Raising a lower bound with cutting planes, one fixed square at a time: 4 electrons in 4 orbitals of bicyclo[1.1.1]pentane with its C5–H12 and C5–H13 bonds stretched to 2.30 Å

Bicyclo[1.1.1]pentane (C₅H₈, SMILES C1C2CC1C2, with its heavy atoms numbered from the left), with its C5–H12 and C5–H13 bonds stretched from 1.09 to 2.30 Å. We keep 4 electrons in 4 localized RHF/6-31G orbitals, and freeze the other 34. Filled in the mean field: 1 = σ(C5–H12), 2 = σ(C5–H13). Empty: 3 = p(C5), 4 = σ*(H12–C5–H13).

Let a_p and b_p remove an up and a down electron from orbital p, and E_pq = a_p†a_q + b_p†b_q. Then H = Σ h_pq E_pq + ½ Σ (pq|rs) (E_pq E_rs − δ_qr E_ps) is defined by these rounded integrals, with h_pq = h_qp and (pq|rs) = (qp|rs) = (rs|pq). Any others are set to zero. That can drop small repulsion integrals, apart from their mean field, which we add to h. With that and the rounding, this H is only a model of the active space. Energies are in millihartree.
h11 = −1283, h22 = −1283, h33 = −1149, h44 = −1144, h12 = −104, h13 = 75, h14 = 105, h23 = −75, h24 = 105
(11|11) = 422, (11|22) = 258, (11|33) = 357, (11|44) = 350, (22|22) = 422, (22|33) = 357, (22|44) = 350, (33|33) = 485, (33|44) = 358, (44|44) = 381
(12|12) = 27, (13|13) = 61, (14|14) = 116, (23|23) = 61, (24|24) = 116, (34|34) = 67
(11|12) = 21, (11|13) = −11, (11|14) = 28, (11|23) = 20, (11|24) = −85, (11|34) = 70, (22|12) = 21, (22|13) = −20, (22|14) = −85, (22|23) = 11, (22|24) = 28, (22|34) = −70, (33|12) = 39, (33|13) = −70, (33|14) = −70, (33|23) = 70, (33|24) = −70, (44|12) = 15, (44|14) = −18, (44|24) = −18
(12|13) = −24, (12|14) = −38, (12|23) = 24, (12|24) = −38, (13|14) = 63, (13|23) = −23, (13|24) = 21, (13|34) = 3, (14|23) = −21, (14|24) = 2, (14|34) = 50, (23|24) = −63, (23|34) = 3, (24|34) = −50

E₀ is the lowest energy of this finite-basis H for 4 electrons with total spin 0. ⟨H⟩ is linear in the moments γ_pq = ⟨E_pq⟩ and Γ(pq|rs) = ⟨E_pq E_rs⟩ − δ_qr γ_ps, the spin-free one- and two-electron reduced density matrices (RDMs). As H is real, we can take the state to be real, with γ_pq = γ_qp and Γ(pq|rs) = Γ(rs|pq) = Γ(qp|sr). Minimizing ⟨H⟩ over all values of the moments that meet a chosen set of necessary conditions is a semidefinite program, and gives a lower bound (the variational 2-RDM method, or bootstrap).

Our operators are the excitations E_pq, the triplet excitations M_pq = √6 b_p†a_q, the singlet pairs S_pq = b_q a_p + b_p a_q, the triplet pairs T_pq = √6 a_q a_p, the hole pairs S† and T†, and c_p = √2 a_p and c†. The square roots only clear fractions. Averaging a state over all directions of its spin leaves γ and Γ unchanged, so we always do so, for trial states too. Then γ and Γ determine the averages of our operators' products, through ⟨a_p†a_q⟩ = γ_pq/2, ⟨a_p†b_r†b_s a_q⟩ = [2Γ(pq|rs) + Γ(ps|rq)]/6 and ⟨a_p†a_r†a_s a_q⟩ = [Γ(pq|rs) − Γ(ps|rq)]/6, and the same with a and b exchanged.

The N-representability conditions that we impose are:
- Sum rules, two for the number of electrons and one for the total spin: Σ γ_pp = 4, Σ_r Γ(pq|rr) = 3γ_pq and Σ_r Γ(pr|rq) = 0.
- The square O†O has ⟨O†O⟩ ≥ 0 for every real combination O of the operators in a chosen basis, so that their moment matrix ⟨A†B⟩ is positive semidefinite. It has a block for each type of operator, and the constant 1 counts as type E. Complete blocks give the P (S, T), Q (S†, T†) and G (E, M) conditions.

For a cubic operator O, the three-body terms cancel in the anticommutator {O†, O} = O†O + OO†, which we take as its square. So ⟨{O†, O}⟩ ≥ 0 is one more condition on the same moments (Erdahl). Cubic operators in the basis get blocks of their own, with entries ⟨{A†, B}⟩. The blocks Ec and Ma hold the products E_pq c_r (spin 1/2) and M_pq a_r (spin 3/2), and if complete they give the T2 condition. Sc and Ta hold S_pq c_r (spin 1/2) and T_pq a_r (spin 3/2), and give T1. Not all are independent, as S_pq c_r + S_qr c_p + S_rp c_q = 0.

This H is small enough to diagonalize, so we do that first. To make a trial state, we take the main kets of the exact lowest state, and optimize and round their amplitudes. This trial state, which we don't normalize, gives an upper bound. In its kets, pq creates the singlet pair a_p†b_q† + a_q†b_p†, and pp creates a_p†b_p†.
ψ = 500|11 22⟩ − 124|11 44⟩ − 124|22 44⟩ + 88|11 34⟩ − 88|22 34⟩ − 54|11 33⟩ − 54|22 33⟩ + 50|33 44⟩ − 30|12 44⟩ + 26|11 23⟩ − 26|13 22⟩ + 17|13 44⟩ − 17|23 44⟩ − 16|12 33⟩ − 15|14 33⟩ − 15|24 33⟩ + 10|11 24⟩ − 10|13 24⟩ + 10|14 22⟩ + 10|14 23⟩
Its energy is U ≈ −3431.780, and its correlation energy, counted from its first ket, is 122. The orbitals hold 1.75, 1.75, 0.17 and 0.32 electrons, each rounded separately. By the gap we mean U minus the lower bound, and by a gain or loss a rise or fall of the lower bound. We also use E₀ to judge our progress and decide when to stop.

We start with every linear and quadratic operator in the basis. The bound is then −3434.337.

Instead of enlarging the basis, we now add cutting planes: single conditions ⟨{O†, O}⟩ ≥ 0, in which O has up to 5 terms with fixed coefficients. The most violated cut on a few operators is the lowest eigenvector of their moment matrix at the minimizer. We also try 1 − θ times that matrix plus θ times the trial state's, which favours an O that nearly annihilates ψ. The eigenvectors are scaled and rounded to integers.

If the square averages to −v at the minimizer and to s in ψ, then moving the minimizer a fraction v/(v + s) of the way to ψ satisfies the cut. So its gain has the ceiling gap × v/(v + s). At each step we search the cubic operators for small sets that give a violated cut, and shortlist up to ten by cheap estimates that use ψ. We make their cuts for θ = 0, 0.5, 0.8 and 0.95, and discard any that the minimizer satisfies. We try the rest by solving again, and keep the best. Those that we show or work through are picked afterwards: the winner, and a random sample that favours cuts from the same set. Choices are made before rounding, and ties or very near ties are broken arbitrarily. Gains, losses and computed bounds follow from the rounded gaps, so a very small gain or loss shows as zero. Moments, matrix entries, weights and other diagnostics are each rounded from unrounded values, so they can disagree in the last digits, or show as zero when small. Numbers are computed in floating point unless they are called proved. Proved bounds are rounded outwards, and the windows between them come from the printed numbers, as do percentages. By the minimizer we mean the optimal moments, taken near their analytic centre if they aren't unique.

The dual solution is a certificate: it writes ⟨H⟩ as the bound plus nonnegative terms, such as weighted squares. A term's slack is its value in ψ, so the slacks add up to the gap and show where the bound, or ψ, falls short. In a tight certificate, an operator's square can therefore have a large weight only if the operator nearly annihilates ψ. A certificate's split into squares isn't unique, so squares that we quote in different places can come from different splits.

Step 1. The gap is 2.557. We try 21 cuts, and show 7.
Slack in each block or other part of the certificate, leaving out any that rounds to zero: E 1.67, M 0.42, S 0.10, S† 0.37.
The minimizer has Γ(13|32) = −0.069 (−0.054 in ψ; coefficient −46 in ⟨H⟩, counting every term with this moment) and Γ(12|44) = 0.063 (0.088 in ψ; coefficient 30 in ⟨H⟩). For A = S13c4, B = S23c4 and C = S24c1,
⟨{A†, A}⟩ = 4 − 2γ11 − 2γ33 − 2γ44 + 2Γ(11|33) + Γ(11|44) + 2Γ(13|31) + Γ(33|44) = 0.1208
⟨{A†, B}⟩ = −2γ12 + 2Γ(12|33) + Γ(12|44) + 2Γ(13|32) = −0.1182, ⟨{B†, B}⟩ = 4 − 2γ22 − 2γ33 − 2γ44 + 2Γ(22|33) + Γ(22|44) + 2Γ(23|32) + Γ(33|44) = 0.1208
⟨{A†, C}⟩ = γ23 − Γ(11|23) − Γ(12|31) − Γ(23|44) − Γ(24|43) = −0.0489, ⟨{B†, C}⟩ = γ13 − Γ(12|23) − Γ(13|22) + Γ(14|43) = −0.005, ⟨{C†, C}⟩ = 4 − 2γ11 − 2γ22 − 2γ44 + Γ(11|22) + Γ(11|44) + 2Γ(22|44) + 2Γ(24|42) = 0.025
In ψ, these entries are 0.1306; −0.0858, 0.1306; −0.0256, −0.010, 0.028.
θ | O | ⟨{O†, O}⟩ | in ψ | ceiling | gain
0 | A + B + C | −0.078 | 0.046 | 1.61 | 0.193
0.5 | 3C + 2A + 2B | −0.40 | 0.18 | 1.76 | 0.178
0.8 | 5C + 3A + 3B | −0.95 | 0.44 | 1.75 | 0.156
0.95 | 2C + A + B | −0.11 | 0.059 | 1.66 | 0.110
0.8 | 7 M21a2 + 3 M11a2 + 2 M32a3 − M12a3 − M31a3 | −2.3 | 0.21 | 2.34 | 0.337
0.5 | 5 S23c4 + 4 S13c4 − 4 S24c3 + S11c3 | −2.3 | 0.29 | 2.27 | 0.319
0.5 | 9 S23c4 + 7 S13c4 − 6 S24c3 − 2 S11c4 + S22c4 | −8.0 | 0.87 | 2.31 | 0.434
We keep the square of 9 S23c4 + 7 S13c4 − 6 S24c3 − 2 S11c4 + S22c4.

Step 2. The gap is 2.123. We try 24 cuts, and show 8.
The minimizer has Γ(34|34) = 0.107 (0.087 in ψ; coefficient 67 in ⟨H⟩) and Γ(11|24) = 0.058 (0.079 in ψ; coefficient −170 in ⟨H⟩). For A = S44c1, B = S24c1, C = S33c1, D = S22c1 and F = S22c4,
⟨{A†, A}⟩ = 8 − 4γ11 − 8γ44 + 4Γ(11|44) + 4Γ(44|44) = 0.540
⟨{A†, B}⟩ = −4γ24 + 2Γ(11|24) + 4Γ(24|44) = −0.0897, ⟨{B†, B}⟩ = 4 − 2γ11 − 2γ22 − 2γ44 + Γ(11|22) + Γ(11|44) + 2Γ(22|44) + 2Γ(24|42) = 0.032
⟨{A†, C}⟩ = 4Γ(34|34) = 0.427, ⟨{B†, C}⟩ = 4Γ(23|43) = −0.075, ⟨{C†, C}⟩ = 8 − 4γ11 − 8γ33 + 4Γ(11|33) + 4Γ(33|33) = 0.515
⟨{A†, D}⟩ = 4Γ(24|24) = −1.6935, ⟨{B†, D}⟩ = −4γ24 + 2Γ(11|24) + 4Γ(22|24) = 0.114, ⟨{C†, D}⟩ = 4Γ(23|23) = −0.895, ⟨{D†, D}⟩ = 8 − 4γ11 − 8γ22 + 4Γ(11|22) + 4Γ(22|22) = 6.092
⟨{A†, F}⟩ = −4Γ(12|42) = −0.147, ⟨{B†, F}⟩ = 2γ12 − 2Γ(12|22) + 2Γ(14|42) = 0.06, ⟨{C†, F}⟩ = 0, ⟨{D†, F}⟩ = −4γ14 + 4Γ(14|22) = 0.104, ⟨{F†, F}⟩ = 8 − 8γ22 − 4γ44 + 4Γ(22|22) + 4Γ(22|44) = 0.87
In ψ, these entries are 0.497; −0.065, 0.028; 0.349, −0.065, 0.48; −1.596, 0.156, −0.815, 6.18; −0.142, 0.04, 0, 0.18, 0.83.
θ | O | ⟨{O†, O}⟩ | in ψ | ceiling | gain
0 | 9A + 4B − 3C + 2D + F | −3.7 | 1.9 | 1.40 | 0.126
0.5 | 9A + 5B − 3C + 2D + F | −4.0 | 2.1 | 1.39 | 0.127
0.8 | 10A + 6B − 3C + 2D + F | −4.7 | 2.2 | 1.45 | 0.106
0.95 | 10A + 8B − 3C + 2D + F | −5.4 | 2.6 | 1.43 | 0.103
0.95 | 12 M11a2 + 4 M21a4 + 2 M31a4 − M12a4 − M41a2 | −2.1 | 0.65 | 1.62 | 0.042
0 | 5 M42a3 + 4 M43a4 + 2 M32a4 + M23a4 + M41a3 | −1.3 | 0.30 | 1.72 | 0.168
0 | 5 S44c1 + 3 S24c1 − 2 S33c1 + S22c1 | −1.1 | 0.86 | 1.19 | 0.084
0.5 | 10 S44c1 + 9 S24c1 − 3 S33c1 + 2 S22c1 − 2 S44c2 | −6.3 | 2.0 | 1.61 | 0.143
We keep the square of 5 M42a3 + 4 M43a4 + 2 M32a4 + M23a4 + M41a3. To see why M42a3 and M23a4 go together, note that (M42a3)†|11 44⟩ = (M23a4)†|11 22⟩. These kets have amplitudes −124 and 500 in ψ, so they cancel in the adjoint of M42a3 + 0.25 M23a4. Its square averages to 0.064 in ψ, against 0.37 for M42a3 alone.

Step 3. The gap is 1.955. We try 16 cuts, and show 7.
Terms with most slack, taking at most one from each block: the square of E14 + 0.87 E13 − 0.74 E23 − 1.82 + … with weight 56 has 0.9; the square of S12† − 0.62 S24† + 0.55 S11† + 0.35 S23† + … with weight 23 has 0.20.
The minimizer has Γ(34|34) = 0.105 (0.087 in ψ; coefficient 67 in ⟨H⟩) and Γ(14|14) = −0.419 (−0.399 in ψ; coefficient 116 in ⟨H⟩). For A = S44c2, B = S24c3, C = S33c2 and D = S11c2,
⟨{A†, A}⟩ = 8 − 4γ22 − 8γ44 + 4Γ(22|44) + 4Γ(44|44) = 0.519
⟨{A†, B}⟩ = 2γ34 + 2Γ(23|42) − 2Γ(34|44) = −0.1783, ⟨{B†, B}⟩ = 4 − 2γ22 − 2γ33 − 2γ44 + Γ(22|33) + 2Γ(22|44) + 2Γ(24|42) + Γ(33|44) = 0.129
⟨{A†, C}⟩ = 4Γ(34|34) = 0.4207, ⟨{B†, C}⟩ = 2γ34 − 2Γ(22|34) − 2Γ(23|42) − 2Γ(33|34) = −0.225, ⟨{C†, C}⟩ = 8 − 4γ22 − 8γ33 + 4Γ(22|33) + 4Γ(33|33) = 0.548
⟨{A†, D}⟩ = 4Γ(14|14) = −1.674, ⟨{B†, D}⟩ = −2Γ(13|14) = 0.550, ⟨{C†, D}⟩ = 4Γ(13|13) = −0.871, ⟨{D†, D}⟩ = 8 − 8γ11 − 4γ22 + 4Γ(11|11) + 4Γ(11|22) = 6.094
In ψ, these entries are 0.49677; −0.17296, 0.11896; 0.34927, −0.202, 0.4812; −1.59605, 0.5821, −0.8153, 6.176.
θ | O | ⟨{O†, O}⟩ | in ψ | ceiling | gain
0 | 4A − 2B − 2C + D | −0.68 | 0.25 | 1.43 | 0.063
0.5 | 8A − 6B − 5C + 2D | −3.5 | 0.61 | 1.66 | 0.066
0.8 | 4B − 4A + 3C − D | −1.0 | 0.13 | 1.73 | 0.054
0.95 | 17B − 15A + 11C − 4D | −13 | 1.7 | 1.73 | 0.045
0.5 | 10 M41a3 + 4 M31a4 + 2 M13a4 + M12a3 | −2.3 | 1.5 | 1.18 | 0.054
0.8 | 8 S44c2 + 7 S14c2 + 6 S34c1 + 5 S33c1 + 2 S11c2 | −4.1 | 0.88 | 1.61 | 0.085
0.5 | 21 S44c2 − 12 S33c2 − 11 S24c3 + 5 S11c2 + S44c3 | −25 | 3.6 | 1.71 | 0.104
We keep the square of 21 S44c2 − 12 S33c2 − 11 S24c3 + 5 S11c2 + S44c3. Note that S44c2|22 44⟩ = S11c2|11 22⟩. These kets have amplitudes −124 and 500 in ψ, so they cancel in S44c2 + 0.25 S11c2. Its square averages to 0.085 in ψ, against 0.50 for S44c2 alone.

Step 4. The gap is 1.851. We try 19 cuts, and show 6.
The minimizer has Γ(14|33) = 0.029 (0.010 in ψ; coefficient −140 in ⟨H⟩) and γ33 = 0.175 (0.169 in ψ). For A = S14c3, B = S11c3, C = S22c3, D = S33c1 and F = S44c3,
⟨{A†, A}⟩ = 4 − 2γ11 − 2γ33 − 2γ44 + Γ(11|33) + 2Γ(11|44) + 2Γ(14|41) + Γ(33|44) = 0.1180
⟨{A†, B}⟩ = −4γ14 + 4Γ(11|14) + 2Γ(14|33) = 0.0453, ⟨{B†, B}⟩ = 8 − 8γ11 − 4γ33 + 4Γ(11|11) + 4Γ(11|33) = 0.898
⟨{A†, C}⟩ = 4Γ(12|42) = 0.149, ⟨{B†, C}⟩ = 4Γ(12|12) = 0.135, ⟨{C†, C}⟩ = 8 − 8γ22 − 4γ33 + 4Γ(22|22) + 4Γ(22|33) = 0.906
⟨{A†, D}⟩ = 2γ34 − 2Γ(11|34) − 2Γ(13|41) − 2Γ(33|34) = 0.2218, ⟨{B†, D}⟩ = 4γ13 − 4Γ(11|13) − 4Γ(13|33) = −0.082, ⟨{C†, D}⟩ = −4Γ(12|32) = 0.1444, ⟨{D†, D}⟩ = 8 − 4γ11 − 8γ33 + 4Γ(11|33) + 4Γ(33|33) = 0.528
⟨{A†, F}⟩ = −4γ14 + 2Γ(14|33) + 4Γ(14|44) = −0.151, ⟨{B†, F}⟩ = 4Γ(14|14) = −1.662, ⟨{C†, F}⟩ = 4Γ(24|24) = −1.679, ⟨{D†, F}⟩ = −4Γ(14|34) = −0.104, ⟨{F†, F}⟩ = 8 − 4γ33 − 8γ44 + 4Γ(33|44) + 4Γ(44|44) = 6.08
In ψ, these entries are 0.1190; 0.020, 0.846; 0.142, 0.068, 0.846; 0.202, −0.051, 0.139, 0.481; −0.202, −1.596, −1.596, −0.113, 6.19.
θ | O | ⟨{O†, O}⟩ | in ψ | ceiling | gain
0 | 5A − 2B − 2C − 2D − F | −0.65 | 0.63 | 0.94 | 0.061
0.5 | 13A − 5C − 5D − 4B − 2F | −3.5 | 3.2 | 0.97 | 0.049
0.95 | 14A − 6D − 5C − 4B − 2F | −3.8 | 3.8 | 0.93 | 0.045
0.5 | 11 M11a2 + 8 M11a3 + 6 M21a4 − 3 M12a4 − 2 M41a2 | −3.6 | 1.8 | 1.23 | 0.072
0 | 8 S14c2 + 5 S44c2 + 2 S11c3 + 2 S11c4 + S11c2 | −2.0 | 1.5 | 1.06 | 0.040
0 | 22 S14c2 + 15 S44c2 + 4 S11c2 + S22c1 | −12 | 10 | 1.01 | 0.027
We keep the square of 11 M11a2 + 8 M11a3 + 6 M21a4 − 3 M12a4 − 2 M41a2. Note that M21a4|11 44⟩ = −M41a2|11 22⟩. These kets have amplitudes −124 and 500 in ψ, so they cancel in M21a4 − 0.25 M41a2. Its square averages to 0.33 in ψ, against 0.63 for M21a4 alone.

Step 5. The gap is 1.779. We try 17 cuts, and show 6.
Slack by part: E 1.03, M 0.11, S 0.08, S† 0.27, cuts 0.29.
The minimizer has Γ(14|32) = −0.041 (−0.019 in ψ; coefficient −42 in ⟨H⟩) and Γ(12|24) = −0.018 (−0.036 in ψ; coefficient −76 in ⟨H⟩). For A = M11a3, B = M12a4, C = M22a4, D = M12a3 and F = M41a4,
⟨{A†, A}⟩ = 3γ11 − 3Γ(11|11) − Γ(11|33) − 2Γ(13|31) = 0.023
⟨{A†, B}⟩ = Γ(12|34) − Γ(14|32) = 0.030, ⟨{B†, B}⟩ = 3γ11 − 2Γ(11|22) − 2Γ(11|44) − Γ(12|21) − Γ(14|41) + Γ(22|44) − Γ(24|42) = 0.666
⟨{A†, C}⟩ = 0, ⟨{B†, C}⟩ = 3γ12 − 3Γ(12|22) − 2Γ(12|44) − Γ(14|42) = −0.089, ⟨{C†, C}⟩ = 3γ22 − 3Γ(22|22) − Γ(22|44) − 2Γ(24|42) = 0.031
⟨{A†, D}⟩ = −3Γ(11|12) + Γ(12|33) − Γ(13|32) = −0.009, ⟨{B†, D}⟩ = −2Γ(11|34) − Γ(13|41) + Γ(22|34) − Γ(23|42) = 0.598, ⟨{C†, D}⟩ = −2Γ(12|43) − Γ(13|42) = −0.058, ⟨{D†, D}⟩ = 3γ11 − 2Γ(11|22) − 2Γ(11|33) − Γ(12|21) − Γ(13|31) + Γ(22|33) − Γ(23|32) = 0.663
⟨{A†, F}⟩ = −Γ(13|44) − 2Γ(14|43) = 0.041, ⟨{B†, F}⟩ = −3Γ(12|14) = −0.106, ⟨{C†, F}⟩ = −2Γ(12|24) − Γ(14|22) = −0.019, ⟨{D†, F}⟩ = 0, ⟨{F†, F}⟩ = 3γ44 − Γ(11|44) − 2Γ(14|41) − 3Γ(44|44) = 0.29
In ψ, these entries are 0.0307; 0.0006, 0.634; 0, −0.084, 0.042; −0.014, 0.5624, −0.055, 0.622; 0.0356, −0.106, −0.007, 0, 0.292.
θ | O | ⟨{O†, O}⟩ | in ψ | ceiling | gain
0 | 7A − 5B − 5C + 4D − 3F | −2.4 | 0.78 | 1.34 | 0.057
0.5 | 7A − 6C − 5B + 4D − 3F | −2.6 | 0.80 | 1.36 | 0.056
0.5 | 19 M11a3 − 6 M21a3 + 6 M31a3 − 3 M21a4 + M13a4 | −4.9 | 3.3 | 1.06 | 0.048
0.8 | 13 M41a3 − 8 M31a3 + 7 M22a3 + 2 M13a4 + 2 M21a3 | −3.5 | 4.0 | 0.83 | 0.026
0.95 | 11 S14c3 − 8 S44c2 − 6 S23c4 − 6 S33c1 − 2 S11c2 | −2.0 | 0.73 | 1.30 | 0.025
0.95 | 15 S13c2 − 8 S23c4 − 4 S33c2 − 4 S44c2 − 3 S33c1 | −2.7 | 1.2 | 1.23 | 0.021
We keep the square of 7 M11a3 − 5 M12a4 − 5 M22a4 + 4 M12a3 − 3 M41a4.

Step 6. The gap is 1.722. We try 19 cuts, and show 7.
The minimizer has Γ(12|21) = −1.514 (−1.527 in ψ; coefficient 27 in ⟨H⟩) and Γ(13|42) = 0.037 (0.019 in ψ; coefficient 42 in ⟨H⟩). For A = M11a2, B = M21a4, C = M31a4 and D = M41a2,
⟨{A†, A}⟩ = 3γ11 − 3Γ(11|11) − Γ(11|22) − 2Γ(12|21) = 0.0362
⟨{A†, B}⟩ = −3Γ(12|42) = −0.0993, ⟨{B†, B}⟩ = 3γ22 − 2Γ(11|22) + Γ(11|44) − Γ(12|21) − Γ(14|41) − 2Γ(22|44) − Γ(24|42) = 0.667
⟨{A†, C}⟩ = −Γ(12|43) − 2Γ(13|42) = −0.0893, ⟨{B†, C}⟩ = 3γ23 − 2Γ(11|23) − Γ(12|31) − 2Γ(23|44) − Γ(24|43) = −0.047, ⟨{C†, C}⟩ = 3γ33 − 2Γ(11|33) + Γ(11|44) − Γ(13|31) − Γ(14|41) − 2Γ(33|44) − Γ(34|43) = 0.41
⟨{A†, D}⟩ = 3γ14 − 3Γ(11|14) − Γ(12|24) − 2Γ(14|22) = −0.077, ⟨{B†, D}⟩ = −3Γ(24|24) = 1.24, ⟨{C†, D}⟩ = −3Γ(24|34) = 0.08, ⟨{D†, D}⟩ = 3γ44 + Γ(11|22) − 2Γ(11|44) − Γ(12|21) − Γ(14|41) − 2Γ(22|44) − Γ(24|42) = 4.55
In ψ, these entries are 0.0381; −0.106, 0.634; −0.056, −0.038, 0.36; −0.121, 1.20, 0.08, 4.64.
θ | O | ⟨{O†, O}⟩ | in ψ | ceiling | gain
0 | 14A + 4B + 4C − D | −2.2 | 1.8 | 0.95 | 0.043
0.5 | 17A + 5B + 4C − D | −3.1 | 1.6 | 1.14 | 0.041
0.95 | 19A + 5B + 4C − D | −3.6 | 1.8 | 1.15 | 0.038
0 | 14 M11a2 + 4 M21a2 + 4 M21a4 + 4 M31a4 − M41a2 | −3.3 | 2.1 | 1.05 | 0.069
0.95 | 16 S13c4 − 13 S44c2 − 8 S33c1 + 4 S22c3 − 3 S11c2 | −6.3 | 0.83 | 1.52 | 0.026
0.95 | 7 S13c2 + 4 S13c4 − 2 S33c1 − 2 S33c2 − S44c1 | −0.84 | 0.59 | 1.01 | 0.024
0 | 6 S13c4 − 4 S14c3 + 4 S23c4 + S22c3 | −1.1 | 0.36 | 1.30 | 0.066
We keep the square of 14 M11a2 + 4 M21a2 + 4 M21a4 + 4 M31a4 − M41a2.

Step 7. The gap is 1.653. We try 21 cuts, and show 5.
The minimizer has Γ(12|21) = −1.516 (−1.527 in ψ; coefficient 27 in ⟨H⟩) and Γ(13|32) = −0.064 (−0.054 in ψ; coefficient −46 in ⟨H⟩). For A = M11a2, B = M31a3 and C = M21a4,
⟨{A†, A}⟩ = 3γ11 − 3Γ(11|11) − Γ(11|22) − 2Γ(12|21) = 0.04154
⟨{A†, B}⟩ = −Γ(12|33) − 2Γ(13|32) = 0.1026, ⟨{B†, B}⟩ = 3γ33 − Γ(11|33) − 2Γ(13|31) − 3Γ(33|33) = 0.302
⟨{A†, C}⟩ = −3Γ(12|42) = −0.0927, ⟨{B†, C}⟩ = −2Γ(23|34) − Γ(24|33) = −0.049, ⟨{C†, C}⟩ = 3γ22 − 2Γ(11|22) + Γ(11|44) − Γ(12|21) − Γ(14|41) − 2Γ(22|44) − Γ(24|42) = 0.661
In ψ, these entries are 0.03815; 0.0819, 0.304; −0.1065, −0.061, 0.634.
θ | O | ⟨{O†, O}⟩ | in ψ | ceiling | gain
0 | 9A − 3B + C | −0.17 | 0.49 | 0.43 | 0.006
0.5 | 7A − 2B + C | −0.070 | 0.18 | 0.46 | 0.003
0.8 | 8A − 2B + C | −0.043 | 0.21 | 0.281 | 0.001
0.5 | 19 M11a2 + 6 M21a4 − 5 M31a3 − 3 M12a4 − 2 M41a2 | −3.8 | 0.84 | 1.35 | 0.097
0.5 | 30 M11a2 − 8 M31a3 + 6 M21a4 − M41a2 | −3.2 | 1.4 | 1.15 | 0.022
We keep the square of 19 M11a2 + 6 M21a4 − 5 M31a3 − 3 M12a4 − 2 M41a2.

Step 8. The gap is 1.556. We try 18 cuts, and show 8.
The minimizer has Γ(34|34) = 0.099 (0.087 in ψ; coefficient 67 in ⟨H⟩) and Γ(11|34) = −0.203 (−0.187 in ψ; coefficient 140 in ⟨H⟩). For A = S44c1, B = S14c3, C = S33c1 and D = S22c1,
⟨{A†, A}⟩ = 8 − 4γ11 − 8γ44 + 4Γ(11|44) + 4Γ(44|44) = 0.525
⟨{A†, B}⟩ = 2γ34 + 2Γ(13|41) − 2Γ(34|44) = 0.1788, ⟨{B†, B}⟩ = 4 − 2γ11 − 2γ33 − 2γ44 + Γ(11|33) + 2Γ(11|44) + 2Γ(14|41) + Γ(33|44) = 0.130
⟨{A†, C}⟩ = 4Γ(34|34) = 0.3968, ⟨{B†, C}⟩ = 2γ34 − 2Γ(11|34) − 2Γ(13|41) − 2Γ(33|34) = 0.2258, ⟨{C†, C}⟩ = 8 − 4γ11 − 8γ33 + 4Γ(11|33) + 4Γ(33|33) = 0.536
⟨{A†, D}⟩ = 4Γ(24|24) = −1.653, ⟨{B†, D}⟩ = −2Γ(23|24) = −0.560, ⟨{C†, D}⟩ = 4Γ(23|23) = −0.841, ⟨{D†, D}⟩ = 8 − 4γ11 − 8γ22 + 4Γ(11|22) + 4Γ(22|22) = 6.08
In ψ, these entries are 0.4968; 0.173, 0.119; 0.3493, 0.202, 0.481; −1.596, −0.582, −0.815, 6.176.
θ | O | ⟨{O†, O}⟩ | in ψ | ceiling | gain
0 | 8A + 6B − 5C + 2D | −1.6 | 0.61 | 1.13 | 0.017
0.5 | 4B + 4A − 3C + D | −0.49 | 0.13 | 1.23 | 0.015
0.8 | 12B + 11A − 8C + 3D | −3.8 | 0.91 | 1.26 | 0.014
0.95 | 18B + 15A − 12C + 4D | −7.4 | 1.7 | 1.27 | 0.012
0.8 | 9 M33a4 + 8 M11a3 + 5 M32a3 − 4 M32a4 − M23a4 | −0.90 | 2.4 | 0.42 | 0.012
0.5 | 9 S44c2 + 6 S44c1 − 4 S34c2 + 2 S11c2 + 2 S22c1 | −1.7 | 0.73 | 1.09 | 0.013
0 | 4 S44c1 + 3 S14c3 − 3 S33c1 + 2 S13c2 + S22c1 | −0.70 | 0.27 | 1.12 | 0.040
0.8 | 12 S24c3 + 8 S34c1 + 6 S33c1 + 6 S33c2 − S22c3 | −1.8 | 1.0 | 1.00 | 0.011
We keep the square of 4 S44c1 + 3 S14c3 − 3 S33c1 + 2 S13c2 + S22c1. Note that S44c1|11 44⟩ = S22c1|11 22⟩. These kets have amplitudes −124 and 500 in ψ, so they cancel in S44c1 + 0.25 S22c1. Its square averages to 0.085 in ψ, against 0.50 for S44c1 alone.

Step 9. The gap is 1.516. We try 17 cuts, and show 7.
The minimizer has Γ(23|34) = 0.013 (0.026 in ψ; coefficient 6 in ⟨H⟩) and Γ(22|34) = 0.202 (0.187 in ψ; coefficient −140 in ⟨H⟩). For A = M33a4, B = M32a3, C = M32a4, D = M31a4 and F = M42a3,
⟨{A†, A}⟩ = 3γ33 − 3Γ(33|33) − Γ(33|44) − 2Γ(34|43) = 0.0562
⟨{A†, B}⟩ = 2Γ(23|34) + Γ(24|33) = 0.0481, ⟨{B†, B}⟩ = 3γ33 − Γ(22|33) − 2Γ(23|32) − 3Γ(33|33) = 0.300
⟨{A†, C}⟩ = −3Γ(23|33) + Γ(23|44) − Γ(24|43) = 0.0778, ⟨{B†, C}⟩ = Γ(22|34) − Γ(23|42) − 3Γ(33|34) = 0.297, ⟨{C†, C}⟩ = 3γ33 − 2Γ(22|33) + Γ(22|44) − Γ(23|32) − Γ(24|42) − 2Γ(33|44) − Γ(34|43) = 0.399
⟨{A†, D}⟩ = −3Γ(13|33) + Γ(13|44) − Γ(14|43) = −0.0758, ⟨{B†, D}⟩ = Γ(12|43) − Γ(13|42) = −0.018, ⟨{C†, D}⟩ = −2Γ(12|33) + Γ(12|44) − Γ(13|32) − Γ(14|42) = 0.096, ⟨{D†, D}⟩ = 3γ33 − 2Γ(11|33) + Γ(11|44) − Γ(13|31) − Γ(14|41) − 2Γ(33|44) − Γ(34|43) = 0.392
⟨{A†, F}⟩ = 3Γ(24|34) = −0.0810, ⟨{B†, F}⟩ = 3γ34 − 2Γ(22|34) − Γ(23|42) − 3Γ(33|34) = −0.309, ⟨{C†, F}⟩ = −3Γ(34|34) = −0.294, ⟨{D†, F}⟩ = 0, ⟨{F†, F}⟩ = 3γ44 + Γ(22|33) − 2Γ(22|44) − Γ(23|32) − Γ(24|42) − 2Γ(33|44) − Γ(34|43) = 0.406
In ψ, these entries are 0.0498; 0.0612, 0.304; 0.0715, 0.274, 0.361; −0.0715, −0.001, 0.098, 0.361; −0.0849, −0.2885, −0.262, 0, 0.373.
θ | O | ⟨{O†, O}⟩ | in ψ | ceiling | gain
0 | 5A + 4B − 3C + 2D + 2F | −0.54 | 0.23 | 1.06 | 0.021
0.5 | 6A + 4B − 3C + 2D + 2F | −0.63 | 0.21 | 1.14 | 0.022
0.8 | 13A + 7B − 6C + 4D + 4F | −2.1 | 0.42 | 1.26 | 0.014
0.95 | 16A + 7B − 7C + 5D + 4F | −2.1 | 0.45 | 1.25 | 0.008
0.5 | 20 M21a2 − 6 M12a4 + 5 M32a3 + 3 M21a4 − 2 M41a2 | −3.8 | 0.81 | 1.25 | 0.039
0.8 | 28 M21a2 + 7 M32a3 − 6 M12a4 − M41a2 | −3.0 | 1.1 | 1.11 | 0.009
0.95 | 18 M41a4 − 9 M31a4 + 8 M41a3 − 3 M21a4 − M23a4 | −3.7 | 4.4 | 0.69 | 0.015
We keep the square of 20 M21a2 − 6 M12a4 + 5 M32a3 + 3 M21a4 − 2 M41a2. Note that M12a4|22 44⟩ = M41a2|11 22⟩. These kets have amplitudes −124 and 500 in ψ, so they cancel in M12a4 + 0.25 M41a2. Its square averages to 0.33 in ψ, against 0.63 for M12a4 alone.

Step 10. The gap is 1.477. We try 13 cuts, and show 7.
The minimizer has Γ(23|34) = 0.015 (0.026 in ψ; coefficient 6 in ⟨H⟩) and Γ(22|34) = 0.199 (0.187 in ψ; coefficient −140 in ⟨H⟩). For A = M33a4, B = M32a3, C = M32a4, D = M31a4 and F = M42a3,
⟨{A†, A}⟩ = 3γ33 − 3Γ(33|33) − Γ(33|44) − 2Γ(34|43) = 0.0572
⟨{A†, B}⟩ = 2Γ(23|34) + Γ(24|33) = 0.0508, ⟨{B†, B}⟩ = 3γ33 − Γ(22|33) − 2Γ(23|32) − 3Γ(33|33) = 0.294
⟨{A†, C}⟩ = −3Γ(23|33) + Γ(23|44) − Γ(24|43) = 0.0816, ⟨{B†, C}⟩ = Γ(22|34) − Γ(23|42) − 3Γ(33|34) = 0.290, ⟨{C†, C}⟩ = 3γ33 − 2Γ(22|33) + Γ(22|44) − Γ(23|32) − Γ(24|42) − 2Γ(33|44) − Γ(34|43) = 0.391
⟨{A†, D}⟩ = −3Γ(13|33) + Γ(13|44) − Γ(14|43) = −0.078, ⟨{B†, D}⟩ = Γ(12|43) − Γ(13|42) = −0.029, ⟨{C†, D}⟩ = −2Γ(12|33) + Γ(12|44) − Γ(13|32) − Γ(14|42) = 0.092, ⟨{D†, D}⟩ = 3γ33 − 2Γ(11|33) + Γ(11|44) − Γ(13|31) − Γ(14|41) − 2Γ(33|44) − Γ(34|43) = 0.380
⟨{A†, F}⟩ = 3Γ(24|34) = −0.086, ⟨{B†, F}⟩ = 3γ34 − 2Γ(22|34) − Γ(23|42) − 3Γ(33|34) = −0.304, ⟨{C†, F}⟩ = −3Γ(34|34) = −0.287, ⟨{D†, F}⟩ = 0, ⟨{F†, F}⟩ = 3γ44 + Γ(22|33) − 2Γ(22|44) − Γ(23|32) − Γ(24|42) − 2Γ(33|44) − Γ(34|43) = 0.39
In ψ, these entries are 0.0498; 0.0612, 0.304; 0.0715, 0.274, 0.361; −0.0715, −0.0006, 0.0983, 0.361; −0.0849, −0.2885, −0.262, 0, 0.3726.
θ | O | ⟨{O†, O}⟩ | in ψ | ceiling | gain
0 | 5A + 4B − 3C + 2D + 2F | −0.91 | 0.23 | 1.18 | 0.050
0.5 | 6A + 4B − 3C + 2D + 2F | −1.0 | 0.21 | 1.22 | 0.049
0.8 | 9A + 5B − 4C + 3D + 3F | −1.9 | 0.22 | 1.32 | 0.045
0.95 | 16A + 7B − 7C + 5D + 4F | −4.3 | 0.45 | 1.34 | 0.031
0.95 | 22 M22a3 + 7 M21a3 + 6 M21a4 − 6 M32a3 − 3 M12a3 | −9.1 | 2.6 | 1.15 | 0.041
0 | 9 M22a3 − 5 M32a3 − 3 M42a3 − 2 M12a3 | −1.4 | 1.0 | 0.86 | 0.035
0.8 | 7 S12c4 − 3 S13c4 − 3 S22c4 + 2 S22c3 | −0.88 | 0.56 | 0.90 | 0.035
We keep the square of 5 M33a4 + 4 M32a3 − 3 M32a4 + 2 M31a4 + 2 M42a3.

Step 11. The gap is 1.427. We try 17 cuts, and show 5.
Terms with most slack: the square of E24 − 0.94 E23 + 0.88 E13 − 1.81 + … with weight 42 has 0.59; the square of S12† + 0.4 S11† − 0.39 S24† + 0.39 S22† + … with weight 33 has 0.21.
The minimizer has Γ(22|33) = 0.165 (0.153 in ψ) and Γ(13|32) = −0.066 (−0.054 in ψ; coefficient −46 in ⟨H⟩). For A = M22a3, B = M12a3, C = M12a4, D = M32a3 and F = M31a3,
⟨{A†, A}⟩ = 3γ22 − 3Γ(22|22) − Γ(22|33) − 2Γ(23|32) = 0.0204
⟨{A†, B}⟩ = 3γ12 − 3Γ(12|22) − 2Γ(12|33) − Γ(13|32) = 0.0812, ⟨{B†, B}⟩ = 3γ11 − 2Γ(11|22) − 2Γ(11|33) − Γ(12|21) − Γ(13|31) + Γ(22|33) − Γ(23|32) = 0.641
⟨{A†, C}⟩ = −2Γ(12|34) − Γ(14|32) = 0.0528, ⟨{B†, C}⟩ = −2Γ(11|34) − Γ(13|41) + Γ(22|34) − Γ(23|42) = 0.584, ⟨{C†, C}⟩ = 3γ11 − 2Γ(11|22) − 2Γ(11|44) − Γ(12|21) − Γ(14|41) + Γ(22|44) − Γ(24|42) = 0.665
⟨{A†, D}⟩ = 3γ23 − 3Γ(22|23) − 3Γ(23|33) = 0.054, ⟨{B†, D}⟩ = 3γ13 − Γ(12|23) − 2Γ(13|22) − 3Γ(13|33) = −0.068, ⟨{C†, D}⟩ = −2Γ(13|34) − Γ(14|33) = −0.052, ⟨{D†, D}⟩ = 3γ33 − Γ(22|33) − 2Γ(23|32) − 3Γ(33|33) = 0.30
⟨{A†, F}⟩ = −2Γ(12|23) − Γ(13|22) = 0.014, ⟨{B†, F}⟩ = −3Γ(12|13) = −0.106, ⟨{C†, F}⟩ = 0, ⟨{D†, F}⟩ = −Γ(12|33) − 2Γ(13|32) = 0.10, ⟨{F†, F}⟩ = 3γ33 − Γ(11|33) − 2Γ(13|31) − 3Γ(33|33) = 0.31
In ψ, these entries are 0.0307; 0.08425, 0.6225; 0.0550, 0.5624, 0.634; 0.0384, −0.0687, −0.061, 0.304; 0.003, −0.104, 0, 0.082, 0.304.
θ | O | ⟨{O†, O}⟩ | in ψ | ceiling | gain
0 | 14A − 5B + 3C − 3D − F | −1.9 | 1.5 | 0.80 | 0.017
0.5 | 7A − 3B + 2C − F − D | −0.49 | 0.30 | 0.89 | 0.014
0.95 | 12 M11a3 − 8 M11a4 − 6 M21a2 − 6 M21a3 − 5 M21a4 | −2.3 | 0.76 | 1.07 | 0.016
0.5 | 17 M22a3 − 10 M32a3 − 4 M12a3 + 4 M32a4 + M23a4 | −3.7 | 3.2 | 0.77 | 0.026
0.8 | 7 S24c1 − 4 S23c4 + 4 S24c3 + 2 S11c4 − 2 S12c4 | −0.47 | 0.10 | 1.18 | 0.002
We keep the square of 17 M22a3 − 10 M32a3 − 4 M12a3 + 4 M32a4 + M23a4.

Steps 12 to 16, showing only what we keep:
step | gap | θ | O | ⟨{O†, O}⟩ | in ψ | ceiling | gain
12 | 1.401 | 0 | 9 S23c4 − 8 S14c2 + 5 S13c4 + 2 S44c2 − S22c4 | −1.0 | 0.68 | 0.83 | 0.025
13 | 1.376 | 0 | 22 M11a4 − 18 M41a3 − 9 M31a4 − 5 M13a4 + 2 M41a2 | −7.0 | 4.4 | 0.84 | 0.019
14 | 1.357 | 0 | 11 S12c4 − 8 S12c3 − 6 S11c3 − 6 S11c4 − 4 S34c2 | −1.5 | 1.1 | 0.78 | 0.020
15 | 1.337 | 0 | 13 S44c1 + 10 S44c2 − 9 S13c4 + 3 S11c2 + 3 S22c1 | −2.8 | 0.81 | 1.04 | 0.014
16 | 1.323 | 0 | 11 M41a3 + 11 M43a4 + 3 M31a4 + 3 M42a3 + 2 M13a4 | −2.3 | 0.52 | 1.08 | 0.023

With 16 cuts, the bound is −3433.080 and the gap is 1.300. We stop here to keep the program small. These are the cuts' weights in the final certificate, and what each is now worth:
step | gain when added | weight now | loss if removed now
1 | 0.434 | 0.015 | 0.005
2 | 0.168 | 0.054 | 0.016
3 | 0.104 | 0.0031 | 0.008
4 | 0.072 | 0 | 0.000
5 | 0.057 | 0 | 0.000
6 | 0.069 | 0 | 0.000
7 | 0.097 | 0.060 | 0.142
8 | 0.040 | 0.14 | 0.029
9 | 0.039 | 0.042 | 0.097
10 | 0.050 | 0.032 | 0.003
11 | 0.026 | 0.020 | 0.028
12 | 0.025 | 0.065 | 0.060
13 | 0.019 | 0.0018 | 0.007
14 | 0.020 | 0.050 | 0.051
15 | 0.014 | 0.015 | 0.027
16 | 0.023 | 0.020 | 0.023
Putting the cuts' terms into the basis instead (40 more operators), so that the solver can choose the coefficients, leaves a gap of 0.316.

For comparison, we can always take the most violated cut that we find, with θ = 0. To offset the factors √6, we divide the violations in blocks Ma and Ta by 1.5 before comparing them. That gives these cuts and gaps: 5 S23c4 + 4 S13c4 − 3 S24c3 − S11c4 + S22c4 → 2.160; 5 S44c1 + 3 S24c1 − 2 S33c1 + S22c1 → 2.076; 7 S14c2 + 7 S44c2 + 5 S34c1 + 4 S33c1 + 2 S11c2 → 1.991; 10 S12c4 + 8 S22c3 − 7 S22c4 + 3 S34c1 + S44c3 → 1.946; 22 S44c1 − 8 S33c1 + 5 S22c1 + 3 S22c4 + S11c2 → 1.899; 12 S14c3 − 10 S13c4 − 5 S22c3 + 5 S33c2 − S44c3 → 1.885; 3 S12c3 + 3 S12c4 + 2 S22c3 − 2 S22c4 + S34c1 → 1.792; 18 S23c4 + 14 S13c4 − 14 S24c3 + 5 S11c3 + S44c3 → 1.712; 25 S24c1 + 13 S44c1 + 3 S22c1 + 2 S11c4 + S11c2 → 1.676; 29 S44c2 − 12 S33c2 + 6 S11c2 + 4 S11c4 + S22c1 → 1.667. After as many cuts, the search above had 1.427.

Completing every cubic block would leave a gap of 0.008.

The sum-of-squares certificate for the conditions that we chose, rounded to rational numbers and verified in exact arithmetic, proves E₀ ≥ −3433.081.

With the trial state, we have proved −3433.081 ≤ E₀ ≤ −3431.780, a window of 1.301, or 1.1% of ψ's correlation energy. Our earlier diagonalization gave E₀ ≈ −3431.789, so the lower bound is off by 1.292 and the upper by 0.009.